An infinite sheet of corner-sharing squares of HgH₂, with a cell of 8.3 bohr and model ions

The sheet has two perpendicular axes of 8.3 bohr, and each cell holds Hg at (0, 0, 0) and H at (1/2, 0, 0), (0, 1/2, 0), given as two fractions of those axes and a height z in bohr. The atoms are clamped model ions, with Z = 2, r_c = 1 for Hg, and Z = 1, r_c = 0 for H (a bare nucleus). They repel as point charges, and attract an electron by −Z[erf(2r/r_c + 2) + erf(2r/r_c − 2)]/2r. Electrons, N = 4 per cell, move in all of three-dimensional space with kinetic energy p²/2 and repulsion 1/r (atomic units). Bound the ground-state energy per cell, e, in the limit of large periodic supercells. Then do the same for a second geometry (trigonal-prismatic (1H) layer), with N = 4. That sheet has two axes of 6.2 bohr at 120°, and each cell holds Hg at (0, 0, 0) and H at (1/3, 2/3, 2.65), (1/3, 2/3, −2.65), given as two fractions of those axes and a height z in bohr.

Bounds are rounded outwards (lower ones down, upper ones up). Gaps, percentages and bounds on energy differences come from the printed numbers.

From below. Replace the repulsion by erf(r/s)/r with s = 2.5, which is smaller and has a positive Fourier transform. Its energy then lies above its tangent at any reference charge (Onsager). Neutralize each ion by Gaussian clouds ∝ exp(−r²/w²), with the charges Hg 2 (w = 2.7); H 1 (w = 0.65). The electrons become independent, and a cloud of charge q adds q erf(r/√(w² + s²))/r to its ion's potential, which makes it short-ranged:

r | 0.8 | 2 | 3 | 5 | 7
Hg | −0.11 | −0.44 | −0.17 | −0.022 | −0.0020
H | −0.83 | −0.14 | −0.033 | −0.0012 | ≈ 0

The constants per cell are −N/(s√π) = −0.9027 for the electrons' self-energy, −0.9181 for the clouds', and 0.2360 from the leftover repulsions Σqq′ erfc(d/√(w² + w′² + s²))/d between sites at distance d. They come from these pairs, at unrounded d:

pair | d | number per cell | energy
Hg–H | 4.150 | 4 | 0.2241
H–H | 5.869 | 4 | 0.0012
Hg–Hg | 8.300 | 2 | 0.0097
Hg–H | 9.280 | 8 | 0.0008
others | – | – | 0.0002

Neumann walls can only lower the levels, so cut space at a centred slab of thickness 12. Outside it the potential exceeds −0.0076, so nothing there lies below the Fermi level, −0.204. Each screened ion's potential is negative from the walls on, so adding its mirror images lowers the potential inside and makes it periodic. Those bands are certified with 4318 cosine and plane waves, where a Schur complement for the others costs 0.023, and on 64 k-points, where concavity in k costs 0.0090. With both allowances they sum to at least −1.0887, and the occupied ones, with all but the farthest waves' part of that complement, are:

band | parity | near k = 0 | sampled range | electrons | energy
1 | even in z | −0.332 | −0.332 to −0.260 | 2 | −0.6019
2 | even in z | −0.204 | −0.254 to −0.204 | 2 | −0.4743
The energies total −1.0762. Concavity, the farthest waves and rounding take off another 0.0125.

From above. Take Bloch orbitals that vanish on the walls (4077 waves, periodic parts frozen around each of 16 k-points). Confining the electric field to the slab can only raise its energy (Thomson), which bounds the electrostatics by an Ewald sum over mirror images, whose cores only repel. The freezing damps exchange at separation r by no more than a factor 1 − (r/18)², and what lies beyond is negative and dropped.

trial state | kinetic | ions and Hartree ≤ | exchange ≤ | e ≤ | time
unpolarized | 1.2222 | −2.3018 | −0.8640 | −1.943 | 6 s

The lower bound depends on the clouds as follows, each with its own s. The sums list the three constants in the order above, and gaps are relative to the trial state's exchange energy.

clouds | s | constants + bands | e ≥ | gap to −1.943, over 0.8640 | time
points (w = 0) | 3 | −0.7523 − 1.1284 + 0.1012 − 1.0189 | −2.799 | 99% | 44 s
Hg 2 (w = 2.7); H 1 (w = 0.65) | 2.5 | −0.9027 − 0.9181 + 0.2360 − 1.0887 | −2.674 | 85% | 43 s
Hg 1.1 (w = 2.8) + 0.9 (w = 2.6); H 0.6 (w = 0.51) + 0.4 (w = 0.79) | 2.5 | −0.9027 − 0.9180 + 0.2375 − 1.0902 | −2.674 | 85% | 44 s

At fixed clouds, s trades two losses, measured here in the best trial state: the dropped repulsion erfc(r/s)/r, mirror images included, and the energy of the density's fluctuations about its mean.

s | dropped repulsion | fluctuations | constants + bands | e ≥
1.1 | 0.0956 | 1.28 | −2.0516 − 1.3551 + 0.0984 − 0.2097 | −3.518
1.8 | 0.212 | 0.578 | −1.2538 − 1.0929 + 0.1523 − 0.5973 | −2.792
2.5 | 0.350 | 0.317 | −0.9027 − 0.9181 + 0.2360 − 1.0887 | −2.674
3.1 | 0.487 | 0.208 | −0.7280 − 0.8078 + 0.3324 − 1.5118 | −2.716
3.8 | 0.667 | 0.138 | −0.5939 − 0.7075 + 0.4727 − 2.0092 | −2.838

The walls can also be moved in. The spreads are the electrons' uncertified rms z.

slab | potential outside ≥ | e ≥ (Neumann) | spread | e ≤ (Dirichlet) | spread
7 | −0.14 | −2.731 | 1.20 | −1.883 | 1.03
10 | −0.025 | −2.677 | 1.12 | −1.938 | 1.18
12 | −0.0076 | −2.674 | 1.10 | −1.943 | 1.21

So −2.674 ≤ e ≤ −1.943, a gap of 0.183 per electron. Per cell it is 85% of the trial exchange energy and 38% of the upper bound's size. Narrowing the slab to 7 costs 0.057 below and 0.060 above. At s = 2.5 the two losses make up 47.9% and 43.4% of the gap, and the band sum's allowances 4.4%, which leaves 4.3% for the rest.

The second sheet. With s = 2.4 and the clouds Hg 2 (w = 2.8); H 1 (w = 0.94), the pair terms include 0.2638 from 6 Hg–H at 4.454, 0.0012 from 1 H–H at 5.300, 0.1128 from 3 Hg–Hg at 6.200, 0.0013 from 6 H–H at 6.200 and 0.0072 from 6 Hg–H at 7.634. In a slab of 14, the floor outside is −0.0070 and the bands fill to −0.224:

band | parity | near k = 0 | sampled range | electrons | energy
1 | even in z | −0.434 | −0.434 to −0.299 | 2 | −0.7202
2 | odd in z | −0.304 | −0.304 to −0.224 | 2 | −0.5103
The energies total −1.2305. Concavity, the farthest waves and rounding take off another 0.0107.

trial state | kinetic | ions and Hartree ≤ | exchange ≤ | e ≤ | time
unpolarized | 1.2162 | −2.2915 | −0.8354 | −1.910 | 14 s

clouds | s | constants + bands | e ≥ | gap to −1.910, over 0.8354 | time
points (w = 0) | 2.8 | −0.8060 − 1.2090 + 0.0726 − 0.9013 | −2.844 | 112% | 63 s
Hg 2 (w = 2.8); H 1 (w = 0.94) | 2.4 | −0.9403 − 0.8987 + 0.3883 − 1.2412 | −2.692 | 94% | 57 s
Hg 1 (w = 2.8) + 1 (w = 2.9); H 0.6 (w = 0.64) + 0.4 (w = 1.4) | 2.4 | −0.9403 − 0.8875 + 0.4106 − 1.2747 | −2.692 | 94% | 58 s

s | dropped repulsion | fluctuations | constants + bands | e ≥
1.1 | 0.0945 | 1.30 | −2.0516 − 1.2031 + 0.1880 − 0.3338 | −3.401
1.7 | 0.202 | 0.660 | −1.3275 − 1.0466 + 0.2582 − 0.6982 | −2.815
2.4 | 0.370 | 0.362 | −0.9403 − 0.8987 + 0.3883 − 1.2412 | −2.692
3 | 0.557 | 0.240 | −0.7523 − 0.7981 + 0.5462 − 1.7616 | −2.766
3.6 | 0.786 | 0.171 | −0.6269 − 0.7157 + 0.7492 − 2.3417 | −2.936

slab | potential outside ≥ | e ≥ (Neumann) | spread | e ≤ (Dirichlet) | spread
11 | −0.061 | −2.716 | 2.48 | −1.883 | 2.30
12 | −0.031 | −2.700 | 2.45 | −1.900 | 2.34
14 | −0.0070 | −2.692 | 2.42 | −1.910 | 2.38

So −2.692 ≤ e ≤ −1.910, a gap of 0.196 per electron. Per formula unit, the second energy minus the first lies between −0.749 and 0.764, though the upper bounds alone differ by 0.033.